A sum of squares for three coupled anharmonic coordinates

(a) A particle in three dimensions has H = −∇² + V with V = x⁴/2 + 4x²y² + x²z²/2 + 4y⁴ + z²/4 (ħ²/2m = 1). E₀ is its lowest energy. Enclose E₀ between a sum of squares and a Gaussian.
(b) As in (a), with V = x⁴/2 + 4x²y² + 9x²z² + 4y⁴ + z²/4.

Bounds are rounded outwards (lower ones down, upper ones up). Gaps and percentages come from the rounded numbers as printed.

(a) For any real vector field W, H = ΣAᵢ†Aᵢ + U with Aᵢ = ∂ᵢ + Wᵢ and U = V + div W − |W|². So E₀ ≥ min U.

W = (x/2, y/2, z/2) has div W = 3/2 and |W|² = x²/4 + y²/4 + z²/4, so
  U = x⁴/2 + 4x²y² + x²z²/2 + 4y⁴ − x²/4 − y²/4 + 3/2
    = (1/2)(x² + y² − 1/4)² + 7y⁴/2 + 3x²y² + x²z²/2 + 47/32
and E₀ ≥ 47/32 > 1.46.

W = (9x/8, 15y/8, z/2) has div W = 7/2 and |W|² = 81x²/64 + 225y²/64 + z²/4, so
  U = x⁴/2 + 4x²y² + x²z²/2 + 4y⁴ − 81x²/64 − 225y²/64 + 7/2
    = (1/2)(x² + 5y²/2 − 81/64)² + (7/8)(y² − 45/224)² + 3x²y²/2 + x²z²/2 + 9547/3584
and E₀ ≥ 9547/3584 > 2.66.

Upper bound. Let ψ² be Gaussian with variances (α, β, δ) and mean 0, so that its kinetic energy is 1/(4α) + 1/(4β) + 1/(4δ). Here ⟨V⟩ = 3α²/2 + 4αβ + αδ/2 + 12β² + δ/4. With α = 2/5, β = 1/5 and δ = 4/5, E₀ ≤ (5/8 + 5/4 + 5/16) + (6/25 + 8/25 + 4/25 + 12/25 + 1/5) = 287/80 < 3.59.

So 2.66 ≤ E₀ ≤ 3.59, a gap of 26% of the zero-point energy. Numerically (uncertified) E₀ ≈ 3.510. On the same scale the lower bounds 1.46 and 2.66 miss it by 58% and 24%, and the upper by 2.3%.

(b) W = (x/2, y/2, z/2) has div W = 3/2 and |W|² = x²/4 + y²/4 + z²/4, so
  U = x⁴/2 + 4x²y² + 9x²z² + 4y⁴ − x²/4 − y²/4 + 3/2
    = (1/2)(x² + y² − 1/4)² + 7y⁴/2 + 3x²y² + 9x²z² + 47/32
and E₀ ≥ 47/32 > 1.46.

W = (x, 5y/3, z/2) has div W = 19/6 and |W|² = x² + 25y²/9 + z²/4, so
  U = x⁴/2 + 4x²y² + 9x²z² + 4y⁴ − x² − 25y²/9 + 19/6
    = (1/2)(x² + 2y² − 1)² + 2(y² − 7/36)² + 2x²y² + 9x²z² + 1679/648
and E₀ ≥ 1679/648 > 2.59.

Upper bound. Here ⟨V⟩ = 3α²/2 + 4αβ + 9αδ + 12β² + δ/4. With α = 1/5, β = 1/5 and δ = 2/5, E₀ ≤ (5/4 + 5/4 + 5/8) + (3/50 + 4/25 + 18/25 + 12/25 + 1/10) = 929/200 < 4.65.

So 2.59 ≤ E₀ ≤ 4.65, a gap of 46% of the zero-point energy. Numerically (uncertified) E₀ ≈ 4.466. On the same scale the lower bounds 1.46 and 2.59 miss it by 67% and 42%, and the upper by 4.1%.